A sum of squares for the cluster model in a field on an infinite zigzag ladder

Each site has a spin ½ with Pauli matrices X, Y, Z, and a string is a product of these. H is the sum of h over all shifts of the site numbers by multiples of 2. Enclose the ground-state energy per cell, e₀, for
  (a) h = −3Z₁Z₂X₃Z₄Z₅ − 2Z₂Z₃X₄Z₅Z₆ − X₁ − X₂
  (b) h = −3Z₁Z₂X₃Z₄Z₅ − 3Z₂Z₃X₄Z₅Z₆ − 2X₁ − 2X₂

Bounds are rounded outwards (lower ones down, upper ones up). Unless stated otherwise, percentages come from the rounded numbers as printed.

(a) Giving each term its own lowest eigenvalue, e₀ ≥ −7. The aim is to write the energy as a constant plus squares A†A, whose means cannot be negative. H is unchanged by shifts. Average the ground state over them, and write ≃ between operators that then have equal means. In A†A, two strings with real coefficients leave a cross term only if they commute, and a relative factor i reverses that. Take
  A₁ = 6 − 4Z₃Z₄X₅Z₆Z₇ − X₃ − X₄ − X₆ − Z₁Y₃Y₄Z₆
    A₁² = 56 − 48Z₃Z₄X₅Z₆Z₇ − 12X₃ − 12X₄ − 12X₆ − 12Z₁Y₃Y₄Z₆ − 8Z₁X₃X₄X₅Z₇ + 2X₃X₄ + 2X₃X₆ + 2X₄X₆ ≃ 56 − 48Z₁Z₂X₃Z₄Z₅ − 12X₁ − 24X₂ − 12Z₁Y₃Y₄Z₆ − 8Z₁X₃X₄X₅Z₇ + 2X₁X₂ + 2X₁X₄ + 2X₂X₄
  A₂ = X₁ + X₃ − 10X₄ + X₆ − 9iY₄Z₅X₆Z₇Z₈
    A₂†A₂ = 184 + 2X₁X₃ − 20X₁X₄ + 2X₁X₆ − 20X₃X₄ + 2X₃X₆ − 20X₄X₆ − 180Z₄Z₅X₆Z₇Z₈ ≃ 184 + 2X₁X₃ − 18X₁X₄ + 2X₁X₆ − 20X₁X₂ − 20X₂X₄ − 180Z₂Z₃X₄Z₅Z₆
  A₃ = 3 − 2Z₁Z₂X₃Z₄Z₅ − 2Z₂Z₃X₄Z₅Z₆ − 2X₅ − iZ₂Z₃X₄Y₅Z₆ + Z₁Y₃Y₄Z₆
    A₃†A₃ = 23 − 16Z₁Z₂X₃Z₄Z₅ − 20Z₂Z₃X₄Z₅Z₆ − 8X₅ + 14Z₁Y₃Y₄Z₆ ≃ 23 − 16Z₁Z₂X₃Z₄Z₅ − 20Z₂Z₃X₄Z₅Z₆ − 8X₁ + 14Z₁Y₃Y₄Z₆
Let W = 10A₁² + A₂†A₂ + 15A₃†A₃, and compare it with the energy term by term:
operator | coefficient in W | in 240h
Z₁Z₂X₃Z₄Z₅ | 10·(−48) + 15·(−16) = −720 | −720
Z₂Z₃X₄Z₅Z₆ | −180 + 15·(−20) = −480 | −480
X₁ | 10·(−12) + 15·(−8) = −240 | −240
X₂ | 10·(−24) = −240 | −240
Z₁Y₃Y₄Z₆ | 10·(−12) + 15·14 = 90 | 0
Z₁X₃X₄X₅Z₇ | 10·(−8) = −80 | 0
X₁X₂ | 10·2 − 20 = 0 | 0
X₁X₄ | 10·2 − 18 = 2 | 0
X₂X₄ | 10·2 − 20 = 0 | 0
X₁X₃ | 2 | 0
X₁X₆ | 2 | 0
1 | 10·56 + 184 + 15·23 = 1089 | 0
So 240h ≃ W − 1089 − 90Z₁Y₃Y₄Z₆ + 80Z₁X₃X₄X₅Z₇ − 2X₁X₄ − 2X₁X₃ − 2X₁X₆. As ⟨W⟩ ≥ 0 and no string's mean exceeds 1 in size, e₀ ≥ (−1089 − 90 − 80 − 2 − 2 − 2)/240 = −253/48 ≥ −5.2709.

For an upper bound, take the uniform mixture with Z₁Z₂X₃Z₄Z₅ = Z₂Z₃X₄Z₅Z₆ = 1, repeated every two sites. Only products of the fixed strings have nonzero means, so ⟨X₁⟩ = ⟨X₂⟩ = 0. This gives ⟨h⟩ = −3 − 2 = −5.

Hence −5.2709 ≤ e₀ ≤ −5, a gap of 5.4% of the trial energy's depth below the spectrum's mean (at 0). A ring of 12 sites gives −5.103 (uncertified). Of the unrounded lower bound's slack in that ring, in shares rounded to add up, the squares in turn hold 38%, 17%, 23%, and the leftover terms 22%.

(b) Term by term, e₀ ≥ −10. Average as before. Take
  A₁ = 11 − 3Z₃Z₄X₅Z₆Z₇ − 6Z₄Z₅X₆Z₇Z₈ − 12X₄ − 4iZ₁Z₂X₃Y₄Z₅ − 4iZ₃Y₄X₅Z₆Z₇ + 2Z₁Z₂X₃X₆Z₇Z₈
    A₁†A₁ = 346 − 162Z₃Z₄X₅Z₆Z₇ − 132Z₄Z₅X₆Z₇Z₈ − 240X₄ + 44Z₁Z₂X₃X₆Z₇Z₈ + 36Z₃Y₅Y₆Z₈ + 24Z₁Z₂Y₃X₄Y₅Z₆Z₇ + 12Z₁Z₂Y₃Z₄X₅Y₆Z₈ + 48Z₃X₄Y₅Y₆Z₈ − 120Z₁Z₂X₃Z₄Z₅ + 32Z₁Z₂Y₃Y₅Z₆Z₇ ≃ 346 − 282Z₁Z₂X₃Z₄Z₅ − 132Z₂Z₃X₄Z₅Z₆ − 240X₂ + 44Z₁Z₂X₃X₆Z₇Z₈ + 36Z₁Y₃Y₄Z₆ + 24Z₁Z₂Y₃X₄Y₅Z₆Z₇ + 12Z₁Z₂Y₃Z₄X₅Y₆Z₈ + 48Z₁X₂Y₃Y₄Z₆ + 32Z₁Z₂Y₃Y₅Z₆Z₇
  A₂ = 8 − 2Z₁Z₂X₃Z₄Z₅ − 4Z₄Z₅X₆Z₇Z₈ − 4X₅ + 2iZ₃Y₄X₅Z₆Z₇ − Z₃Y₅Y₆Z₈
    A₂†A₂ = 105 − 32Z₁Z₂X₃Z₄Z₅ − 64Z₄Z₅X₆Z₇Z₈ − 64X₅ − 16Z₃Y₅Y₆Z₈ + 16Z₁Z₂X₃X₆Z₇Z₈ − 8Z₁Z₂Y₃X₄Y₅Z₆Z₇ − 4Z₁Z₂Y₃Z₄X₅Y₆Z₈ − 16Z₃X₄Y₅Y₆Z₈ + 8Z₃Z₄X₅Z₆Z₇ ≃ 105 − 24Z₁Z₂X₃Z₄Z₅ − 64Z₂Z₃X₄Z₅Z₆ − 64X₁ − 16Z₁Y₃Y₄Z₆ + 16Z₁Z₂X₃X₆Z₇Z₈ − 8Z₁Z₂Y₃X₄Y₅Z₆Z₇ − 4Z₁Z₂Y₃Z₄X₅Y₆Z₈ − 16Z₁X₂Y₃Y₄Z₆
  A₃ = 8 − 3X₇ − 2Z₁Z₂Y₃Y₅Z₆Z₇ − 5Z₁Z₂X₃X₆Z₇Z₈
    A₃² = 102 − 48X₇ − 32Z₁Z₂Y₃Y₅Z₆Z₇ − 80Z₁Z₂X₃X₆Z₇Z₈ + 20Z₃Y₅Y₆Z₈ ≃ 102 − 48X₁ − 32Z₁Z₂Y₃Y₅Z₆Z₇ − 80Z₁Z₂X₃X₆Z₇Z₈ + 20Z₁Y₃Y₄Z₆
Let W = A₁†A₁ + 3A₂†A₂ + A₃²:
operator | in W | in 120h
Z₁Z₂X₃Z₄Z₅ | −282 + 3·(−24) = −354 | −360
Z₂Z₃X₄Z₅Z₆ | −132 + 3·(−64) = −324 | −360
X₁ | 3·(−64) − 48 = −240 | −240
X₂ | −240 | −240
Z₁Z₂X₃X₆Z₇Z₈ | 44 + 3·16 − 80 = 12 | 0
Z₁Y₃Y₄Z₆ | 36 + 3·(−16) + 20 = 8 | 0
Z₁Z₂Y₃X₄Y₅Z₆Z₇ | 24 + 3·(−8) = 0 | 0
Z₁Z₂Y₃Z₄X₅Y₆Z₈ | 12 + 3·(−4) = 0 | 0
Z₁X₂Y₃Y₄Z₆ | 48 + 3·(−16) = 0 | 0
Z₁Z₂Y₃Y₅Z₆Z₇ | 32 − 32 = 0 | 0
1 | 346 + 3·105 + 102 = 763 | 0
So 120h ≃ W − 763 − 6Z₁Z₂X₃Z₄Z₅ − 36Z₂Z₃X₄Z₅Z₆ − 12Z₁Z₂X₃X₆Z₇Z₈ − 8Z₁Y₃Y₄Z₆. Thus e₀ ≥ (−763 − 6 − 36 − 12 − 8)/120 = −55/8 = −6.875.

For an upper bound, start from the uniform mixture with Z₁Z₂X₃Z₄Z₅ = Z₂Z₃X₄Z₅Z₆ = Z₃Z₄X₅Z₆Z₇ = Z₄Z₅X₆Z₇Z₈ = 1, repeated every four sites. With c = cos θ and s = sin θ, U = exp(iθG/2) has U†PU = cP + i·sPG if P anticommutes with G. Apply U, with all its repeats, in turn for
  G = Z₃Z₄X₅Y₆Z₇, c₁ = 40/41, s₁ = −9/41
  G = Z₄Z₅X₆Y₇Z₈, c₂ = 40/41, s₂ = −9/41
  G = Z₄Y₅X₆Z₇Z₈, c₃ = 40/41, s₃ = −9/41
Only products of the fixed strings have nonzero means in the starting state, so ⟨Z₁Z₂X₃Z₄Z₅⟩ = c₁c₃² = 64000/68921, ⟨Z₂Z₃X₄Z₅Z₆⟩ = c₁²c₂c₃ = 2560000/2825761, ⟨X₁⟩ = −c₂s₃ = 360/1681, ⟨X₂⟩ = −s₁ = 9/41, ⟨Z₃Z₄X₅Z₆Z₇⟩ = c₁c₂² = 64000/68921, ⟨Z₄Z₅X₆Z₇Z₈⟩ = c₂c₃ = 1600/1681, ⟨X₃⟩ = −s₂c₃ = 360/1681, ⟨X₄⟩ = 0. The terms of h and of its shift by 2 give e₀ ≤ [−3·(64000/68921) − 3·(2560000/2825761) − 2·(360/1681) − 2·(9/41) − 3·(64000/68921) − 3·(1600/1681) − 2·(360/1681)]/2 ≤ −6.2202.

Hence −6.875 ≤ e₀ ≤ −6.2202, a gap of 11% of the trial energy's depth below the spectrum's mean (at 0). A ring of 12 sites gives −6.363. The squares hold 29%, 49%, 14%, and the leftover terms 8%.